He in a trap, lowest ³S state: a two-sided bound from Temple's inequality, and the terms that raise the lower bound

Electrons 1 and 2 move around a fixed nucleus of charge 2. Their distances from it are a and b, and from each other u, and ∇ acts on the coordinates of both. A harmonic trap of frequency 4 pulls both towards the nucleus. E is the lowest level with orbital angular momentum 0 whose spatial wave function is antisymmetric in 1 and 2. In atomic units
  H = −∇²/2 + V, with V = −2/a − 2/b + 1/u + 8a² + 8b².
The task is to bound E from both sides, without a basis set. Proved bounds are rounded outwards at each step, starting from unrounded values. The window and the final percentages come from the printed energies, and a number after “at most” is rounded up.

Use Hylleraas's coordinates s = a + b, t = a − b and u. Let p = ab, and let c = (a² + b² − u²)/(2ab) be the cosine of the angle at the nucleus. So V = 1/u − 2s/p + 4s² + 4t², and the configurations are |t| ≤ u ≤ s. The lowest state is unique and has no nodes beyond those that its symmetry forces, so it is χ times a function of s, t and u that is even in t, where χ = st. As ∇²χ = 0, ∇²(χf) = χΔf, where Δf = ∇²f + 2∇χ·∇f/χ. Then
  |∇s|² = 2, |∇t|² = 2, |∇u|² = 2, ∇s·∇t = 0, ∇s·∇u = s(1 − c)/u, ∇t·∇u = t(1 + c)/u, Δs = 4/s + 2s/p, Δt = 4/t − 2t/p, Δu = 8/u.

Let E₁ be the next level among states of this form, or the start of their continuum if there is none. On these states (H − E)(H − E₁) ≥ 0, as no level lies between. For a trial state with mean ⟨H⟩ < E₁ and variance σ² = ⟨H²⟩ − ⟨H⟩², that gives
  ⟨H⟩ − σ²/(E₁ − ⟨H⟩) ≤ E ≤ ⟨H⟩ (Temple's inequality).
E₁ may be replaced by a proved lower bound that is still above ⟨H⟩, but not by a variational estimate, which is too high. So first bound E₁ from below.

Leaving out the nonnegative term 1/u can only lower each level. Share the kinetic energy between K = −κ∇²/2 − 2/a − 2/b and L = −η²∇²/2 + 8a² + 8b², with κ + η² = 1.
Take K first. The two particles then move independently in hydrogen-like orbitals of energy −2/(κn²), and the two lowest states of this symmetry are 1s2s and 1s3s. So its two lowest levels are at least K₀ = −5/(2κ) and K₁ = −20/(9κ).
Now take L. This is an oscillator of frequency 4η in six dimensions, in which the two lowest states of this symmetry have 2 and 4 quanta. So its two lowest levels are at least L₀ = 20η and L₁ = 28η.
By Weyl's inequality, E₁ is at least K₁ + L₀ and at least K₀ + L₁. Scan η from 0 to 0.95 in steps of 0.05. Some of the results, including the best, are:
  η | K₁ + L₀ | K₀ + L₁
  0 | −2.23 | −2.50
  0.3 | 3.55 | 5.65
  0.6 | 8.52 | 12.89
  0.9 | 6.30 | 12.04
  0.8 | 9.82 | 15.45
The best is η = 0.8, which proves E₁ ≥ 15.45.

So use E₁ ≥ 15.45. Now take ψ = χP exp(−S). For any function g,
  H(χg exp(−S)) = χ(Wg + ∇S·∇g − Δg/2) exp(−S), with W = V + ΔS/2 − |∇S|²/2.
The variance is the mean square of Hψ/ψ − ⟨H⟩, the deviation of the local energy. Each round shows how much of it lies in a few regions, but chooses its term by scanning a fixed list of 30 terms for P and 4 for S. A constant in a denominator is tried at two values, and the better is used. Terms are ranked by the lower bound that they give. The best term, one of the next four, the one with the lowest ⟨H⟩ and a few drawn at random are shortlisted and optimized more thoroughly, and the best of them is kept. A large variational calculation, which is no part of the proof, is done first to set the regions and the constants, to measure gains and to judge when to stop.
The tables below are only computed. Those of the shortlists use unrounded values, and leave out near-ties with the best. For each state that is kept, P is optimized again after S is rounded, and ⟨H⟩ and σ² are enclosed by quadrature with rigorous error bounds.

Start with S = 3.7s and P = 1.
Then ⟨H⟩ ≈ 13.971 and σ² ≤ 78.7. Temple's correction is at most 78.7/1.47 ≤ 53.6, which proves −39.7 ≤ E ≤ 13.98.

Round 1. Of six regions, which may overlap, those with the most variance are:
  region | probability | share of σ² | mean deviation there
  min(a, b) < 0.15 | 16% | 65% | 11
  s < 0.8 | 8% | 21% | 6
  max(a, b) > 1.2 | 30% | 37% | 4.6
With S = αs, some shortlisted terms for P have these values of ∇S·∇g − Δg/2:
  g = t²u/s: −t²(5 + 3c)/(su) − 6u/s + 3t²u/(sp) − 2αt²u/s² + αt²(1 − c)/u
  g = st⁴: −20st² − 2t⁴/s + 3st⁴/p + 2αt⁴
With all the parameters optimized again for each shortlisted term:
  term | its coefficient | ⟨H⟩ | σ² | lower bound
  t²u/s in P | −0.25 | 12.9112 | 30.4 | 0.9
  st⁴ in P | −0.011 | 13.6956 | 66.2 | −24.1
  t² in S | 0.76 | 12.4234 | 12.1 | 8.42
  s² + t² in S | 0.66 | 11.9342 | 0.926 | 11.671
Keep s² + t² in S. Rounded, S = 1.8s + 0.66(s² + t²) and P = 1.
Then ⟨H⟩ ≈ 11.9336 and σ² ≤ 0.926. Temple's correction is at most 0.926/3.51 ≤ 0.264, which proves 11.669 ≤ E ≤ 11.934.

Round 2. Of six regions, which may overlap, those with the most variance are:
  region | probability | share of σ² | mean deviation there
  u < 0.5 | 6% | 32% | 1.7
  min(a, b) < 0.15 | 11% | 31% | 0.1
  s < 0.8 | 7% | 38% | 1.5
With S = αs + β(s² + t²), some shortlisted terms for P have these values of ∇S·∇g − Δg/2:
  g = t²/s: −6/s + 3t²/(sp) − 2αt²/s² + 4βt²/s
  g = su²: 2s(c − 6) − 2u²/s − su²/p + 2αs²(1 − c) + 2αu² + 4βs³(1 − c) + 4βst²(1 + c) + 4βsu²
  g = t²u/s²: −4t²(1 + c)/(s²u) − 6u/s² − 2t²u/s⁴ + 4t²u/(s²p) + αt²(1 − c)/(su) − 4αt²u/s³ + 2βt⁴(1 + c)/(s²u) + 2βt²(1 − c)/u
  g = st²: −6s − 2t²/s + st²/p + 2αt² + 12βst²
  g = t²u/s: −t²(5 + 3c)/(su) − 6u/s + 3t²u/(sp) − 2αt²u/s² + αt²(1 − c)/u + 2βst²(1 − c)/u + 2βt⁴(1 + c)/(su) + 4βt²u/s
  g = s³: −12s − 3s³/p + 6αs² + 12βs³
With all the parameters optimized again for each shortlisted term:
  term | its coefficient | ⟨H⟩ | σ² | lower bound
  t²/s in P | 0.33 | 11.9034 | 0.219 | 11.842
  su² in P | −0.021 | 11.9376 | 0.907 | 11.679
  u/(0.5 + s) in P | 0.36 | 11.9150 | 0.529 | 11.765
  t²u/s² in P | 0.22 | 11.9018 | 0.264 | 11.827
  st² in P | −0.052 | 11.9309 | 0.854 | 11.688
  t²u/s in P | 0.16 | 11.9182 | 0.651 | 11.734
  s³ in P | −0.025 | 11.9272 | 0.798 | 11.701
Keep t²/s in P, although t²u/s² in P gives a lower ⟨H⟩. Rounded, S = 1.16s + 0.88(s² + t²) and P = 1 + 0.33t²/s.
Then ⟨H⟩ ≈ 11.90367 and σ² ≤ 0.220. Temple's correction is at most 0.220/3.54 ≤ 0.0622, which proves 11.8414 ≤ E ≤ 11.9037.

Round 3. Of six regions, which may overlap, those with the most variance are:
  region | probability | share of σ² | mean deviation there
  u < 0.5 | 5% | 26% | 0.7
  max(a, b) > 1.2 | 12% | 16% | 0.26
  c > 0.8 | 10% | 31% | 0.63
With S = αs + β(s² + t²), some shortlisted terms for P have these values of ∇S·∇g − Δg/2:
  g = su: s(c − 5)/u − 2u/s − su/p + αs²(1 − c)/u + 2αu + 2βs³(1 − c)/u + 2βst²(1 + c)/u + 4βsu
  g = u³/s: −3u(5 + c)/s + u³/(sp) − 2αu³/s² + 3αu(1 − c) + 6βsu(1 − c) + 6βt²u(1 + c)/s − 4βu³/s
  g = u: −4/u + αs(1 − c)/u + 2βs²(1 − c)/u + 2βt²(1 + c)/u
With all the parameters optimized again for each shortlisted term:
  term | its coefficient | ⟨H⟩ | σ² | lower bound
  u in S | −0.12 | 11.89765 | 0.120 | 11.8640
  s³ in P | 0.015 | 11.90150 | 0.195 | 11.8464
  su in P | 0.095 | 11.89632 | 0.125 | 11.8612
  u³/s in P | 0.048 | 11.89835 | 0.160 | 11.8533
  u in P | 0.14 | 11.89688 | 0.109 | 11.8663
Keep u in P, although su in P gives a lower ⟨H⟩. Rounded, S = 1.25s + 0.88(s² + t²) and P = 1 + 0.3t²/s + 0.14u.
Then ⟨H⟩ ≈ 11.89635 and σ² ≤ 0.110. Temple's correction is at most 0.110/3.55 ≤ 0.0310, which proves 11.8653 ≤ E ≤ 11.8964.

Round 4. Of six regions, which may overlap, those with the most variance are:
  region | probability | share of σ² | mean deviation there
  min(a, b) < 0.15 | 10% | 39% | 0.04
  max(a, b) > 1.2 | 12% | 26% | 0.16
  c < −0.8 | 11% | 10% | 0.05
With S = αs + β(s² + t²), some shortlisted terms for P have these values of ∇S·∇g − Δg/2:
  g = s²t²: −6s² − 6t² + 4αst² + 16βs²t²
  g = t²u: −2t²(3 + c)/u − 6u + 2t²u/p + αst²(1 − c)/u + 2βs²t²(1 − c)/u + 2βt⁴(1 + c)/u + 8βt²u
  g = u⁴: −28u² + 4αsu²(1 − c) + 8βs²u²(1 − c) + 8βt²u²(1 + c)
  g = t⁴u: −4t⁴(2 + c)/u − 20t²u + 4t⁴u/p + αst⁴(1 − c)/u + 2βs²t⁴(1 − c)/u + 2βt⁶(1 + c)/u + 16βt⁴u
With all the parameters optimized again for each shortlisted term:
  term | its coefficient | ⟨H⟩ | σ² | lower bound
  s²t² in P | −0.044 | 11.89403 | 0.0346 | 11.8843
  t²u in P | −0.053 | 11.89477 | 0.0785 | 11.8727
  u⁴ in P | no gain (meaning under about 1% of what is left to gain)
  st² in P | −0.080 | 11.89378 | 0.0356 | 11.8838
  t²u/s in P | no gain
  t⁴u in P | 0.0050 | 11.89715 | 0.108 | 11.8667
Keep s²t² in P, although st² in P gives a lower ⟨H⟩. Rounded, S = 1.33s + 0.83(s² + t²) and P = 1 + 0.27t²/s + 0.14u − 0.04s²t².
Then ⟨H⟩ ≈ 11.893944 and σ² ≤ 0.0352. Temple's correction is at most 0.0352/3.55 ≤ 0.00992, which proves 11.88402 ≤ E ≤ 11.89395.

Round 5. Of six regions, which may overlap, those with the most variance are:
  region | probability | share of σ² | mean deviation there
  min(a, b) < 0.15 | 10% | 41% | 0.09
  max(a, b) > 1.2 | 12% | 23% | 0.04
  c > 0.8 | 9% | 14% | 0.01
With S = αs + β(s² + t²), some shortlisted terms for P have these values of ∇S·∇g − Δg/2:
  g = s: −2/s − s/p + 2α + 4βs
  g = t⁴: −20t² + 4t⁴/p + 16βt⁴
With all the parameters optimized again for each shortlisted term:
  term | its coefficient | ⟨H⟩ | σ² | lower bound
  t²u/s² in P | 0.042 | 11.89391 | 0.0297 | 11.8856
  s in P | 0.50 | 11.89369 | 0.0228 | 11.8873
  t⁴ in P | 0.012 | 11.89396 | 0.0292 | 11.8857
Keep s in P. Rounded, S = 1.7s + 0.79(s² + t²) and P = 1 + 0.32t²/s + 0.2u − 0.07s²t² + 0.48s.
Then ⟨H⟩ ≈ 11.893674 and σ² ≤ 0.0232. Temple's correction is at most 0.0232/3.55 ≤ 0.00654, which proves 11.88713 ≤ E ≤ 11.89368.
In one more round, the best term closes less than a fifth of the gap from the last table's best bound to the large calculation's E, so stop here.

The window is 0.0066 wide. The large variational calculation gives E ≈ 11.89319 and E₁ ≤ 20.42 (computed). So 93% of the window lies below E, and a better bound on E₁ could cut Temple's correction by at most 59%.